Frustrating spins 1/2 and 3/2 on a gyroelongated triangular bipyramid

Sites 1…6 have spin s = 1/2; sites 7, 8 have spin s = 3/2. H = Σ J Sᵢ·Sⱼ over 18 bonds:
J = 1 on 1–4, 1–5, 2–5, 2–6, 3–4, 3–6
J = −1 on 1–7, 2–7, 3–7, 4–8, 5–8, 6–8
J = x on 1–2, 1–3, 2–3, 4–5, 4–6, 5–6
As x rises from 0, bound the first point x* at which the ground state's total spin changes.

Bounds are rounded outwards (lower ones down, upper ones up), and the intercepts and slopes of the states' lines are rounded up.

Write H = A + xB. For x ≤ 0, Lieb–Mattis applies to the sublattices {1,2,3,7} and {4,5,6,8}, of spins 3×1/2 + 3/2 = 3 and 3×1/2 + 3/2 = 3, so S = 0. Let E be the lowest energy with S = 0, and F that of the other 6 sectors. Certified diagonalization (<0.1 s) gives, at x = 0:
S | multiplets | energy ≥ | slope ⟨B⟩ ≤
0 | 20 | −6.688 | 1.426
1 | 49 | −6.569 | 1.426
2 | 55 | −6.318 | 1.426
3 | 42 | −5.906 | 1.428
The 3 sectors left out have energy ≥ −5.272.

Split B into solvable pieces, with S(…) summing spins:
  0.5 S(1,2,3)² ≥ 0.5×(1/2)×(3/2) = 0.375; likewise S(4,5,6)²
Subtract the squares' s(s+1) terms, 3×0.75 = 2.25. So B ≥ 2×0.375 − 2.25 = −1.5. By Weyl, F ≥ −6.569 − 1.5x while E's state at x = 0 gives E ≤ −6.687 + 1.426x, so x* ≥ 0.118/2.926 ≥ 0.0403.

E and F are concave, so they lie above their chords and below their states' lines ⟨A⟩ + x⟨B⟩. The spin holds while one of E's lines is under F's chords, and has changed once one of F's lines is under E's chords.
x = 2: E ≥ −5.45 with line −2.449 − 1.499x, and F ≥ −5.389 (S = 1) with line −2.388 − 1.499x.
  −6.687 + 1.426x minus F's chord is −0.118 at 0 and 1.554 at 2, so x* ≥ 2×0.118/1.672 ≥ 0.14.
x = 1: E ≥ −5.341 with line −6.535 + 1.196x, and F ≥ −5.226 (S = 1) with line −6.402 + 1.177x.
  [0, 1] is safe: at worst, where two of E's lines meet at 0.152/0.23, −5.744 < −5.682.
  −6.535 + 1.196x minus F's chord is −0.113 at 1 and 1.246 at 2, so x* ≥ 1 + 1×0.113/1.359 ≥ 1.08.
x = 1.5: E ≥ −4.86 with line −5.776 + 0.612x, and F ≥ −4.77 (S = 1) with line −5.537 + 0.513x.
  [1, 1.5] is safe: at worst, where two of E's lines meet at 0.759/0.584, −4.980 < −4.953.
  −5.776 + 0.612x minus F's chord is −0.088 at 1.5 and 0.837 at 2, so x* ≥ 1.5 + 0.5×0.088/0.925 ≥ 1.54.
x = 1.8: E ≥ −5.15 with line −2.449 − 1.499x, and F ≥ −5.089 (S = 1) with line −2.388 − 1.499x.
  −5.776 + 0.612x minus F's chord is −0.088 at 1.5 and 0.4146 at 1.8, so x* ≥ 1.5 + 0.3×0.088/0.5026 ≥ 1.55.
x = 1.6: E ≥ −4.8495 with line −2.4494 − 1.4999x, and F ≥ −4.7885 (S = 1) with line −2.3884 − 1.4999x.
  [1.5, 1.6] is safe: at worst, where two of E's lines meet at 3.3266/2.1119, −4.811 < −4.784.
  [1.6, 1.8] is safe: at worst, at 1.8, −5.149 < −5.089.
  [1.8, 2] is safe: at worst, at 2, −5.449 < −5.389.

So S = 0 for every x up to 2, and x* is larger, if it exists. Classical spins start to cant near 1.33. Further diagonalization finds a ground state with S = 0 at x = 3, 5 and 10.